The third gap of the optical superlattice −3 cos 2x − 4 cos 4x − 2.5 cos 6x

An atom on the infinite line has H = −d²/dx² + V with V = −3 cos 2x − 4 cos 4x − 2.5 cos 6x, of period π, in recoil units. Bound the gap between bands 3 and 4.

Bounds are rounded outwards (lower ones down, upper ones up). Percentages, and bounds on the gap for this V, come from the printed numbers.

V is even, so by Floquet theory gap n lies between the levels aₙ and bₙ that grow out of cos nx and sin nx. Here they are a₃ and b₃, of antiperiod π. Adding the amplitudes gives V ≥ v = −9.5.

a₃ is the second level among cos x, cos 3x, cos 5x, …, where
V cos x = −1.5 cos x − 3.5 cos 3x − 3.25 cos 5x − 1.25 cos 7x
V cos 3x = −3.5 cos x − 1.25 cos 3x − 1.5 cos 5x − 2 cos 7x − 1.25 cos 9x
V cos 5x = −3.25 cos x − 1.5 cos 3x − 1.5 cos 7x − 2 cos 9x − 1.25 cos 11x
V cos 7x = −1.25 cos x − 2 cos 3x − 1.5 cos 5x − 1.5 cos 9x − 2 cos 11x − 1.25 cos 13x
Twice the mean of f(H − E)g, for f and g up to cos 7x, is the matrix

  [−0.5 − E, −3.5, −3.25, −1.25]
  [−3.5, 7.75 − E, −1.5, −2]
  [−3.25, −1.5, 25 − E, −1.5]
  [−1.25, −2, −1.5, 49 − E]

At E = 8.977 its pivots in Gaussian elimination (exact in sign) are −9.48, 0.0656, 15.8 and −0.0463. As two are negative, min–max gives a₃ < 8.977. On the omitted waves H − E ≥ q² + v − E, where q ≥ 9 is the wave number. So the Schur complement is at least the matrix minus Σ uuᵀ/(q² + v − E), with u each wave's column of couplings. For the lower bound take E = 8.951:

omitted | u | denominator
cos 9x | (0, −1.25, −2, −1.5) | 81 − 9.5 − 8.951 = 62.549
cos 11x | (0, 0, −1.25, −2) | 121 − 9.5 − 8.951 = 102.549
cos 13x | (0, 0, 0, −1.25) | 169 − 9.5 − 8.951 = 150.549

The entries that change are
(2, 2): −1.201 − 1.5625/62.549 ≈ −1.22598
(2, 3): −1.5 − 2.5/62.549 ≈ −1.53997
(2, 4): −2 − 1.875/62.549 ≈ −2.02998
(3, 3): 16.049 − 4/62.549 − 1.5625/102.549 ≈ 15.96981
(3, 4): −1.5 − 3/62.549 − 2.5/102.549 ≈ −1.57234
(4, 4): 40.049 − 2.25/62.549 − 4/102.549 − 1.5625/150.549 ≈ 39.96364

The pivots become −9.45, 0.0702, 15.5 and 0.298. As only one is negative, a₃ ≥ 8.951.

b₃ is the second level among sin x, sin 3x, sin 5x, …, where
V sin x = 1.5 sin x + 0.5 sin 3x − 0.75 sin 5x − 1.25 sin 7x
V sin 3x = 0.5 sin x + 1.25 sin 3x − 1.5 sin 5x − 2 sin 7x − 1.25 sin 9x
V sin 5x = −0.75 sin x − 1.5 sin 3x − 1.5 sin 7x − 2 sin 9x − 1.25 sin 11x
V sin 7x = −1.25 sin x − 2 sin 3x − 1.5 sin 5x − 1.5 sin 9x − 2 sin 11x − 1.25 sin 13x
Up to sin 7x the matrix is

  [2.5 − E, 0.5, −0.75, −1.25]
  [0.5, 10.25 − E, −1.5, −2]
  [−0.75, −1.5, 25 − E, −1.5]
  [−1.25, −2, −1.5, 49 − E]

At E = 9.998 its pivots are −7.50, 0.285, 6.66 and −0.198. As two are negative, b₃ < 9.998. For the lower bound take E = 9.958:

omitted | u | denominator
sin 9x | (0, −1.25, −2, −1.5) | 81 − 9.5 − 9.958 = 61.542
sin 11x | (0, 0, −1.25, −2) | 121 − 9.5 − 9.958 = 101.542
sin 13x | (0, 0, 0, −1.25) | 169 − 9.5 − 9.958 = 149.542

The entries that change are
(2, 2): 0.292 − 1.5625/61.542 ≈ 0.266611
(2, 3): −1.5 − 2.5/61.542 ≈ −1.540623
(2, 4): −2 − 1.875/61.542 ≈ −2.030467
(3, 3): 15.042 − 4/61.542 − 1.5625/101.542 ≈ 14.961616
(3, 4): −1.5 − 3/61.542 − 2.5/101.542 ≈ −1.573368
(4, 4): 39.042 − 2.25/61.542 − 4/101.542 − 1.5625/149.542 ≈ 38.955598

The pivots become −7.46, 0.300, 6.60 and 0.0225. As only one is negative, b₃ ≥ 9.958.

So 0.981 ≤ b₃ − a₃ ≤ 1.047. With other numbers of waves in each sector:

waves | a₃ | b₃ | uncertainty/gap | time
2 | [8.936, 9.035] | [9.70, 10.29] | 68% | 2 ms
3 | [8.937, 9.030] | [9.92, 10.13] | 30% | 2 ms
4 | [8.951, 8.977] | [9.958, 9.998] | 6.5% | 2 ms
5 | [8.95468, 8.95489] | [9.96303, 9.96393] | 0.11% | 2 ms
6 | [8.954693, 8.954743] | [9.96309, 9.96320] | 0.016% | 2 ms
7 | [8.9546962, 8.9546994] | [9.9630983, 9.9631039] | 0.00087% | 2 ms

The gap therefore lies in [1.0083989, 1.0084077].

Perturbatively, a₃ − b₃ is about twice the amplitude for scattering from wave number −3 to 3. Keeping only forward steps:
−3 → −1 → 1 → 3: (−1.5)×(−1.5)×(−1.5)/(8×8) ≈ −0.0527
−3 → −1 → 3: (−1.5)×(−2)/8 ≈ 0.375
−3 → 1 → 3: (−2)×(−1.5)/8 ≈ 0.375
−3 → 3: −1.25
Twice their sum is about −1.11, which is 1.10 times the true value.

Changing one amplitude:

amplitude of cos 6x | a₃ − b₃
2.5 | [3.50, 3.51]
0 | [1.24, 1.25]
−1.25 | [0.119, 0.120]
−2.5 | [−1.01, −1.00]
−5 | [−3.27, −3.26]
−7.5 | [−5.53, −5.52]

The change of sign proves that gap 3 closes for some amplitude between −2.5 and −1.25.